Handy–Bessis bounds for the potential x⁶ − 0.1x⁴ − x on x > 0

A particle is held in x > 0 by a hard wall, where ψ = 0. It has H = ½p² + V, with V = x⁶ − 0.1x⁴ − x and ħ = m = 1. Bound the lowest level, E₀.

Bounds, including derived ones, are rounded outwards (lower ones down, upper ones up). Widths come from the printed numbers.

The lowest state has no node, so μₜ = ∫xᵗψ dx are the moments of a positive measure. For a test function h, (H − E)h = R with
  R = −0.5h″ + (x⁶ − 0.1x⁴ − x − E)h.
At E = E₀, ∫Rψ dx = −σh(0), where σ = 0.5|ψ′| at x = 0. Taking h = xᵗ gives
  μₜ₊₆ − 0.1μₜ₊₄ − μₜ₊₁ − Eμₜ − 0.5t(t − 1)μₜ₋₂ + σδₜ₀ = 0
With μ₀ = 1, in terms of E, μ₁, μ₂, μ₃, μ₄, μ₅ and μ₆,
  σ = E + μ₁ + 0.1μ₄ − μ₆
  μ₇ = Eμ₁ + μ₂ + 0.1μ₅
  μ₈ = 1 + Eμ₂ + μ₃ + 0.1μ₆
  μ₉ = 3μ₁ + 0.1Eμ₁ + 0.1μ₂ + Eμ₃ + μ₄ + 0.01μ₅

Their Hankel matrix must be positive, also when weighted by x. For instance,
  μ₅μ₇ − μ₆² = Eμ₁μ₅ + μ₂μ₅ + 0.1μ₅² − μ₆² ≥ 0
  μ₆μ₈ − μ₇² = μ₆ − E²μ₁² − 2Eμ₁μ₂ − 0.2Eμ₁μ₅ − μ₂² − 0.2μ₂μ₅ + Eμ₂μ₆ + μ₃μ₆ − 0.01μ₅² + 0.1μ₆² ≥ 0
Where that fails, some h has R > 0 and is not negative at a wall, which the integral above forbids at E₀. At E = 1.2,
  h = x⁴ − 2.4x³ − 0.5x² + 3x + 0.05
  h″ = 12x² − 14.4x − 1
  R = x¹⁰ − 2.4x⁹ − 0.6x⁸ + 3.24x⁷ + 0.1x⁶ − 1.3x⁵ + 1.195x⁴ + 3.38x³ − 8.4x² + 3.55x + 0.44
R is positive for x > 0, with minimum 0.064 at x ≈ 0.861. As h > 0 too, the local energy E + R/h exceeds E, and E₀ > 1.2 (Barta).
At E = 2,
  h = x⁶ − 4.4x⁵ + 5x⁴ + 0.7x³ − 0.5x² − 3.2x + 0.02
  h″ = 30x⁴ − 88x³ + 60x² + 4.2x − 1
  R = x¹² − 4.4x¹¹ + 4.9x¹⁰ + 1.14x⁹ − x⁸ − 4.27x⁷ + 2.47x⁶ + 4.12x⁵ − 25.702x⁴ + 43.1x³ − 25.8x² + 4.28x + 0.46
R is positive for x > 0, with minimum 0.041 at x ≈ 0.570. Here h(0) = 0.02, and h changes sign at x ≈ 0.00624 and 1.70. Kept only where h < 0, so that hR < 0, the test function is a trial state of energy below E, so E₀ < 2.
The table has the best bounds found as more moments are used, each with an exactly checked h. Diagonalization guides the search for E. The interval's width is relative to the first excitation energy, E₁ − E₀ ≈ 6.12.

moments up to | matrix size | E₀ | width | seconds
x⁶ | 4 | ≥ −0.7 | — | 0.04
x⁸ | 5 | ≥ −0.7 | — | 0.04
x¹⁰ | 6 | ≥ 1.35 | — | 0.05
x¹² | 7 | [1.41, 1.92] | 0.083 | 0.06
x¹⁴ | 8 | [1.734, 1.88] | 0.024 | 0.07
x¹⁶ | 9 | [1.763, 1.795] | 0.0052 | 0.09
x²⁰ | 11 | [1.7787, 1.7807] | 3.3×10⁻⁴ | 0.1
x²⁴ | 13 | [1.779415, 1.77952] | 1.7×10⁻⁵ | 0.2
x²⁸ | 15 | [1.7794357, 1.7794403] | 7.5×10⁻⁷ | 0.3
x³² | 17 | [1.77943649, 1.77943669] | 3.3×10⁻⁸ | 0.4

With moments up to x¹²: without the matrix weighted by x, only E₀ ≥ 0.3 is found. Any positive factor may multiply both the measure and the test function, which changes the recursion. With moments up to x¹², and factors scaled to the diagonalized state's size:

factor | E₀ | width
exp(−0.8x) | [1.56, 2.18] | 0.10
exp(−2x) | [1.60, 2.7] | 0.18
exp(−5x) | [1.2, 2.4] | 0.20
exp(−0.5x²) | [1.68, 2.08] | 0.065
exp(−x²) | [1.66, 1.99] | 0.054
exp(−3x²) | [1.47, 2.7] | 0.20

With the factor exp(−x²),
  R = −0.5h″ + 2xh′ + (x⁶ − 0.1x⁴ − 2x² − x + 1 − E)h
  μₜ₊₆ − 0.1μₜ₊₄ − 2μₜ₊₂ − μₜ₊₁ + [(2t + 1) − E]μₜ − 0.5t(t − 1)μₜ₋₂ + σδₜ₀ = 0
At E = 1.6,
  h = x⁶ − 3.5x⁵ + 3x⁴ − 0.2x³ − 0.1x² + 2.1x + 0.01
  h′ = 6x⁵ − 17.5x⁴ + 12x³ − 0.6x² − 0.2x + 2.1
  h″ = 30x⁴ − 70x³ + 36x² − 1.2x − 0.2
  R = x¹² − 3.5x¹¹ + 2.9x¹⁰ + 0.15x⁹ − 2.4x⁸ + 8.12x⁷ + 8.92x⁶ − 35.71x⁵ + 7.599x⁴ + 29.82x³ − 20.46x² + 3.53x + 0.094
R is positive for x > 0, with minimum 0.010 at x ≈ 0.441. Also h > 0, so E₀ > 1.6.
At E = 1.84,
  h = x⁸ − 6.6x⁷ + 15x⁶ − 14x⁵ + 7x⁴ − 2.6x³ − 0.35x² − 4.53x + 0.004
  h′ = 8x⁷ − 46.2x⁶ + 90x⁵ − 70x⁴ + 28x³ − 7.8x² − 0.7x − 4.53
  h″ = 56x⁶ − 277.2x⁵ + 450x⁴ − 280x³ + 84x² − 15.6x − 0.7
  R = x¹⁴ − 6.6x¹³ + 14.9x¹² − 13.34x¹¹ + 3.5x¹⁰ + 11x⁹ − 9.29x⁸ − 78.126x⁷ + 139.439x⁶ + 9.013x⁵ − 171.5804x⁴ + 135.994x³ − 38.584x² + 2.5412x + 0.34664
R is positive for x > 0, with minimum 0.010 at x ≈ 0.804. Here h(0) = 0.004, and h changes sign at x ≈ 8.83×10⁻⁴ and 1.75, so E₀ < 1.84.

moments up to | E₀ with this factor | width | seconds
x⁶ | ≥ −1.2 | — | 0.04
x⁸ | ≥ 0.8 | — | 0.04
x¹⁰ | [0.9, 2.04] | 0.19 | 0.04
x¹² | [1.66, 1.99] | 0.054 | 0.04
x¹⁴ | [1.756, 1.821] | 0.011 | 0.05
x¹⁶ | [1.767, 1.7830] | 0.0026 | 0.07
x²⁰ | [1.7789, 1.77961] | 1.2×10⁻⁴ | 0.1
x²⁴ | [1.779426, 1.779456] | 4.9×10⁻⁶ | 0.1
x²⁸ | [1.77943636, 1.7794376] | 2.0×10⁻⁷ | 0.2

Together, these bounds put E₀ in [1.77943649, 1.77943669].

Let E* be the lowest level for V = x⁶ − 0.05x⁴ − x. With test functions exp(−x²) h,
  R = −0.5h″ + 2xh′ + (x⁶ − 0.05x⁴ − 2x² − x + 1 − E)h
  μₜ₊₆ − 0.05μₜ₊₄ − 2μₜ₊₂ − μₜ₊₁ + [(2t + 1) − E]μₜ − 0.5t(t − 1)μₜ₋₂ + σδₜ₀ = 0
  σ = −1 + E + μ₁ + 2μ₂ + 0.05μ₄ − μ₆
  μ₇ = −3μ₁ + Eμ₁ + μ₂ + 2μ₃ + 0.05μ₅
  μ₈ = 1 − 5μ₂ + Eμ₂ + μ₃ + 2μ₄ + 0.05μ₆
At E = 1.66,
  h = x⁶ − 3.6x⁵ + 3x⁴ − 0.2x² + 2.6x + 0.002
  h′ = 6x⁵ − 18x⁴ + 12x³ − 0.4x + 2.6
  h″ = 30x⁴ − 72x³ + 36x² − 0.4
  R = x¹² − 3.6x¹¹ + 2.95x¹⁰ + 0.18x⁹ − 2.35x⁸ + 8.8x⁷ + 8.952x⁶ − 36.754x⁵ + 7.4199x⁴ + 31x³ − 21.272x² + 3.482x + 0.19868
R is positive for x > 0, with minimum 0.0062 at x ≈ 1.01. Also h > 0, so E* > 1.66.
At E = 2.2,
  h = x⁴ − x³ − 0.2x² − 1.3x + 0.01
  h′ = 4x³ − 3x² − 0.4x − 1.3
  h″ = 12x² − 6x − 0.4
  R = x¹⁰ − x⁹ − 0.25x⁸ − 1.25x⁷ − 1.98x⁶ + 1.065x⁵ + 8.1995x⁴ − 2x³ − 5.28x² + 1.95x + 0.188
R is positive for x > 0, with minimum 0.033 at x ≈ 0.622. Here h(0) = 0.01, and h changes sign at x ≈ 0.00768 and 1.62, so E* < 2.2.
Moments up to x²⁸ put E* in [1.81075257, 1.8107538], and E* − E₀ in [0.03131588, 0.03131731].